The 3pπ level of OLi¹⁰⁺ at R = 1 bohr

An electron in ℝ³ has H = −½Δ − 8/r_A − 3/r_B in atomic units, with A and B fixed 1 apart. In ξ = r_A+r_B and η = r_B−r_A, 3pπ has axial angular momentum m = 1, one node in ξ and no node in η. We enclose the 3pπ eigenvalue E.

Bounds are rounded outwards (lower ones down, upper ones up). Gaps and percentages come from the printed numbers, unless stated otherwise.

At R = 0 the level is the 3p state of charge 11, at −121/18. At large R, 3pπ becomes A's n = 3 parabolic state with n₁ = 1, n₂ = 0, at −32/9.

With E = −2p², 2r_Ar_B(H−E) splits into
X = −∂(ξ²−1)∂ + 1/(ξ²−1) + p²(ξ²−1) − 11ξ on ξ > 1 and Y = −∂(1−η²)∂ + 1/(1−η²) + p²(1−η²) − 5η on |η| < 1.
Let α be X's second eigenvalue, and β Y's lowest. Both grow with p, and they cancel at the p of 3pπ. So any p and λ with α ≥ λ ≥ −β prove E ≥ −2p², and the reverse inequalities prove the reverse.

For a lower bound take p = 1.64 and λ = −2.7, and put ν = 11/2p = 275/82 and x = 3.28(ξ−1). Expand in Laguerre functions, f = √x e^(−x/2) Σ cₖLₖ⁽¹⁾(x), whose squared norms go as the binomials C(k+1,1). X is the diagonal 6.56(k+1) − ν(ν−1) − 11, plus D†D with D = x d/dx + x/2 − 193/82, minus 1.64/(x+6.56). D†D is a sum of squares that link neighbouring k. The last term is −1/4 plus more squares, since f²x/(x+6.56) is the minimum of (f−d)² + xd²/6.56 over a second series d with coefficients dₖ. Dropping the squares that reach k ≥ 3 can only lower X + 2.7. It leaves a diagonal tail ≥ 9.79 and this form, exact in the proof and rounded here:
−9.883c₀² − 6.647c₁² + 9.710c₂² + (1.854c₀ + 2c₁)² + 2(0.8537c₁ + 3c₂)² + 0.25(c₀ − d₀)² + 0.5(c₁ − d₁)² + 0.75(c₂ − d₂)² + 0.07622(d₀ − d₁)² + 0.2287(d₁ − d₂)².
Gaussian elimination, here and below on the exact form, gives the pivots 0.326 (d₀), −6.39 (c₀), 0.788 (d₁), 1.10 (c₁), 0.890 (d₂), 4.61 (c₂). Each negative one counts an eigenvalue under λ, and with one negative pivot, α ≥ −2.7.

On series Σ (2l+1)uₗPₗ⁽¹⁾(η) of associated Legendre functions, Y − 2.7 has the form Σ C(l+1,2)[(2l+1)(l²+l−7.7)uₗ² + 5(l+2)(uₗ−uₗ₊₁)² + 2.6896(l+2)(l+3)(uₗ−uₗ₊₂)²/(2l+3)]. Dropping the squares that reach l ≥ 5 leaves a tail ≥ 22.3 and this symmetric 4×4 band matrix:
l | diagonal | to l+1 | to l+2 | pivot
1 | 4.355 | −15 | −6.455 | 4.36
2 | 72.55 | −60 | −23.05 | 20.9
3 | 397.1 | −150 | – | 63.8
4 | 1280 | – | – | 346
With no negative pivot, β ≥ 2.7 and E ≥ −2(1.64)² ≥ −5.380.

For an upper bound keep every square, but set the coefficients with k ≥ 3 or l ≥ 5 to zero, which can only raise α and β. At p = 1.63, λ = −2.75 and ν = 550/163, X + 2.75 gives
−9.991c₀² − 6.942c₁² + 9.146c₂² + (1.874c₀ + 2c₁)² + 2(0.8742c₁ + 3c₂)² + 3(−0.1258c₂)² + 0.25(c₀ − d₀)² + 0.5(c₁ − d₁)² + 0.75(c₂ − d₂)² + 0.07669(d₀ − d₁)² + 0.2301(d₁ − d₂)² + 0.4601d₂²,
with pivots 0.327 (d₀), −6.42 (c₀), 0.789 (d₁), 0.913 (c₁), 1.35 (d₂), −2.20 (c₂), so α < −2.75. Y − 2.75 gives Σ C(l+1,2)[(2l+1)(l²+l−7.75)uₗ² + 5(l+2)(uₗ−uₗ₊₁)² + 2.6569(l+2)(l+3)(uₗ−uₗ₊₂)²/(2l+3)], which is about −168 at (u₁, u₂, u₃, u₄) = (100, 26, 5, 1). So β < 2.75 and E < −5.313.

Keeping N Laguerre and L Legendre terms, and tuning p, gives these bounds on E. The spreads are the distances between the two bounds on α, and on β, at the true p.
N | L | α spread | β spread | lower | upper | gap/(−E) | time
0 | 0 | – | – | −9.97 | none | – | 6 ms
3 | 2 | 0.0008 | 3 | −6.76 | −5.22 | 29% | 8 ms
3 | 4 | 0.0008 | 0.05 | −5.346 | −5.327 | 0.36% | 6 ms
3 | 6 | 0.0008 | 6×10⁻⁵ | −5.32791 | −5.32760 | 0.0058% | 6 ms
4 | 6 | 2×10⁻⁵ | 6×10⁻⁵ | −5.327775 | −5.327743 | 0.00060% | 8 ms
5 | 8 | 1×10⁻⁶ | 2×10⁻⁸ | −5.32774831 | −5.32774780 | 9.6×10⁻⁶% | 8 ms
The first row, with no squares, solves 8p + 5.5/p − 30.25/p² = 14.25. With long cuts but one whole group of squares omitted, the bound is −6.81 without 5(1−η) (28% too low), −6.46 without D†D (21% too low), −6.17 without p²(1−η²) (16% too low) and −5.356 without the differences of the dₖ (0.53% too low).

Uncertified, the eigenfunctions of X and Y for 3pπ have ⟨ξ⟩ = 2.155, ⟨ξ²⟩ = 5.713, ⟨η⟩ = 0.457 and ⟨η²⟩ = 0.332. So ⟨1/r_A⟩ = 2(2.155 + 0.457)/(5.713 − 0.332) = 0.971, ⟨1/r_B⟩ = 2(2.155 − 0.457)/(5.713 − 0.332) = 0.631. Their unrounded values give ⟨−½Δ⟩ = 4.33 and, by the virial theorem, dE/dR = 0.99.

Going through the united atom's n = 3 shell, cuts that reach a gap of 0.01% before rounding give:
level | ξ, η nodes | p | N | L | E
3sσ | 2, 0 | 1.6 | 5 | 6 | [−4.9920, −4.9918]
3pσ | 1, 1 | 1.7 | 4 | 7 | [−6.0864, −6.0862]
3pπ | 1, 0 | 1.6 | 3 | 6 | [−5.3280, −5.3276]
3dσ | 0, 2 | 2.1 | 3 | 8 | [−9.0905, −9.0903]
3dπ | 0, 1 | 1.8 | 3 | 6 | [−6.6054, −6.6048]
3dδ | 0, 0 | 1.7 | 3 | 5 | [−5.7366, −5.7363]
This proves 3dσ < 3dπ < 3pσ < 3dδ < 3pπ < 3sσ.